Nucleation of superconductivity at a surface in a reversing magnetic field

The linearized Ginzburg–Landau operator H = −∂²/∂x² + (−i∂/∂y − A(x))² + V(x) acts in the continuum half-plane, with ∂ψ/∂x = 0 at x = 0. The field B = A′ is −2 for 0 < x < 1.5, −1 for 1.5 < x < 3 and 1 for x > 3, and A(0) = 0. V is −0.5 for 1.5 < x < 3, and otherwise 0. Enclose E, the bottom of the spectrum.

Bounds are rounded outwards (lower ones down, upper ones up), and the parabolas' minima are rounded down. Gaps come from the printed numbers.

Here A = −2x, −x − 1.5 and x − 7.5 in turn. For ψ = e^(iky)f(x), the potential for f is (A − k)² + V, with lowest level E(k).

From above, take f = −11 + 24x − 4x² on 0.5 < x < 5.5, and 0 elsewhere.
x | ∫f² | ∫f′² | ∫Af² | ∫A²f²
0.5 to 1.5 | 1448/15 | 784/3 | −3568/15 | 63176/105
1.5 to 3 | 3684/5 | 72 | −113409/40 | 3089871/280
3 to 5.5 | 2500/3 | 1000/3 | −74375/24 | 1975625/168
The best k is ⟨A⟩ ≈ −3.70323, with energy 0.4000 + 14.0380 − 13.7139 − 0.2210 (the last from V), so E ≤ 0.504.

Outside −7 ≤ k ≤ 2.5, |A − k| ≥ 2.5 for 0 ≤ x ≤ 3. Any zero of A − k then has 2.5 magnetic lengths of uniform field on each side. Cut out with Neumann ends, that oscillator starts above 0.98|B|, and the potential is higher everywhere else, so E(k) ≥ 0.98. In between, E(k) − k² is a minimum of functions linear in k, so it's concave and lies above its chords. Fine step potentials bound E(k) at each node:
k | E(k) ≥ | parabola below E back to the last node (rounded) | its minimum
−7 | 9.209 | – | –
−4 | 0.409 | k² + 8.0667k + 16.6757 | 0.407 at −4.03
−3.81 | 0.379 | k² + 7.6521k + 15.0174 | 0.378 at −3.83
−3.7 | 0.385 | k² + 7.5645k + 14.6838 | 0.378 at −3.78
−3.1 | 0.658 | k² + 7.2550k + 13.5385 | 0.379 at −3.63
−2 | 0.998 | k² + 5.4091k + 7.8162 | 0.501 at −2.70
−1 | 0.999 | k² + 3.0010k + 3.0000 | 0.748 at −1.50
0 | 0.999 | k² + 1.0000k + 0.9990 | 0.749 at −0.50
1.2 | 0.999 | k² − 1.2000k + 0.9990 | 0.639 at 0.60
2.5 | 0.999 | k² − 3.7000k + 3.9990 | 0.576 at 1.85
The weakest stretch, −3.81 to −3.7, gives E ≥ 0.378.

Finite elements at k = −3.797 give E ≤ 0.379504. Adding nodes where the bound is weakest, with each E(k) bounded to five places:
nodes | weakest k | lower | gap/max abs(B) | seconds
2 | −1.82 | −18 | 9.2 | 0.5
4 | −3.68 | −1.9 | 1.1 | 0.8
7 | −1.00 | −0.01 | 0.19 | 1
11 | −3.83 | 0.37927 | 1.2e-4 | 2
13 | −3.80 | 0.379434 | 3.5e-5 | 2
With 13 nodes, the parabolas stay above the unrounded upper bound outside [−3.81, −3.78], so any minimizing k lies there.

At k = −3.797, ⟨x⟩ ≈ 2.87, ⟨(A − k)²⟩ ≈ 0.267 and E″ ≈ 1.4, and the regions hold 0.03823, 0.54455 and 0.41722 of the state (uncertified). The band dips at least 0.620 below the bulk Landau level 1.